A wire network of five cells at flux 1/4 per square

· · 1 ·
· · 2 3
4 4 2 ·
5 · 2 ·

Equal digits mark the unit squares of one cell, and thin wires follow the cells' outlines. With f = 1/4 flux quanta per square, bound the lowest eigenvalue λ of (−i d/ds − a)², where a is the vector potential along a wire and junctions are Kirchhoff. In a superconductor, λ sets the Little–Parks shift of Tc.

Bounds are rounded outwards (lower ones down, upper ones up). Percentages come from the printed bounds.

From the picture's lower left corner, the junctions are at A(2, 3), B(3, 3), C(2, 2), D(3, 2), E(0, 1), F(1, 1), G(2, 1). A ring of length P whose flux is δ from an integer costs at least (2πδ/P)². Share out each wire's kinetic energy among rings:

cells enclosed | wires | P | flux | level | share | share×level ≥
1 | AB AB′ | 4 | 1/4 | π²/64 | 1/4 | 0.0385
2 | AB AC BD CG DG | 8 | 3/4 | π²/256 | 1/4 | 0.0096
3 | BD BD′ | 4 | 1/4 | π²/64 | 1/4 | 0.0385
4 | CE CG EF FG | 6 | 1/2 | π²/36 | 1/4 | 0.0685
5 | EF EF′ | 4 | 1/4 | π²/64 | 1/4 | 0.0385
1, 2, 4 | AB′ AC BD CE DG EF FG | 14 | 3/2 | π²/196 | 1/4 | 0.0125
2, 3, 4 | AB AC BD′ CE DG EF FG | 14 | 3/2 | π²/196 | 1/4 | 0.0125
2, 4, 5 | AB AC BD CE DG EF′ FG | 14 | 3/2 | π²/196 | 1/4 | 0.0125

No wire's shares may exceed 1 in all, and each wire collects share×level from every ring through it. The phase θ is for later.

wire | cells beside it | ℓ | θ = 2πf∫x dy | share used | cost per probability
AB | 1, 2 | 1 | 0 | 1 | 0.0385 + 0.0096 + 0.0125 + 0.0125 = 0.0731
AB′ | 1 | 3 | −π/2 | 1/2 | 0.0385 + 0.0125 = 0.0510
AC | 2 | 1 | −π | 1 | 0.0096 + 0.0125 + 0.0125 + 0.0125 = 0.0471
BD | 2, 3 | 1 | −3π/2 | 1 | 0.0096 + 0.0385 + 0.0125 + 0.0125 = 0.0731
BD′ | 3 | 3 | −2π | 1/2 | 0.0385 + 0.0125 = 0.0510
CE | 4 | 3 | 0 | 1 | 0.0685 + 0.0125 + 0.0125 + 0.0125 = 0.1060
CG | 2, 4 | 1 | −π | 1/2 | 0.0096 + 0.0685 = 0.0781
DG | 2 | 4 | −2π | 1 | 0.0096 + 0.0125 + 0.0125 + 0.0125 = 0.0471
EF | 4, 5 | 1 | 0 | 1 | 0.0685 + 0.0385 + 0.0125 + 0.0125 = 0.1320
EF′ | 5 | 3 | π/2 | 1/2 | 0.0385 + 0.0125 = 0.0510
FG | 4 | 1 | 0 | 1 | 0.0685 + 0.0125 + 0.0125 + 0.0125 = 0.1060

The cheapest wire bounds the whole, so λ ≥ 0.0471, set by AC and DG. From above, London's trial state has constant modulus. If its phase winds (0, 1, 0, 1, 0) times around the cells, its loop currents 2πj obey Kirchhoff's equations, with lengths as resistances and winding − flux as the source:

4j₁ − j₂ = −1/4
−j₁ + 8j₂ − j₃ − j₄ = 1 − 3/4
−j₂ + 4j₃ = −1/4
−j₂ + 6j₄ − j₅ = 1 − 1/2
−j₄ + 4j₅ = −1/4

Thus j ≈ (−0.0556, 0.0274, −0.0556, 0.0809, −0.0423), and Σj×(right side) ≈ 0.08568. Times 4π², over the total length 22, this gives λ ≤ 0.1538. The windings (0, 1, 0, 0, 0) give the next-lowest value, 0.1831.

Solving on each wire gives an exact count. The levels below k² number Σ⌊kℓ/π⌋ plus the negative pivots of the Hermitian matrix with diagonal Σ cot kℓ and off-diagonals −Σexp(iθ)/sin kℓ.

Here every kℓ is below π, so only the pivots count.

k | pivots, A to G | count
0.3563 | 5.92, 4.86, 4.08, 1.20, 3.41, 3.13, 0.00080 | 0
0.3564 | 5.92, 4.86, 4.07, 1.20, 3.41, 3.13, −0.0033 | 1

The count gives 0.126949 ≤ λ ≤ 0.127021. The rings reach 37% of that upper bound, and London's exceeds it by 21%.

The three methods at this and other fields:

flux f | rings' bound, best shares | λ | London's bound | windings
1/20 | 0.0112 | 0.0165 to 0.0166 | 0.0166 | (0, 0, 0, 0, 0)
1/10 | 0.0417 | 0.0644 to 0.0645 | 0.0664 | (0, 0, 0, 0, 0)
1/5 | 0.0616 | 0.113 to 0.114 | 0.130 | (0, 1, 0, 0, 0)
1/4 | 0.0485 | 0.126949 to 0.127021 | 0.154 | (0, 1, 0, 1, 0)
3/10 | 0.0685 | 0.134 to 0.135 | 0.155 | (0, 1, 0, 1, 0)
2/5 | 0.0390 | 0.164 to 0.165 | 0.255 | (0, 1, 0, 1, 0)
1/2 | 0.106 | 0.178 to 0.179 | 0.355 | (0, 2, 0, 1, 0)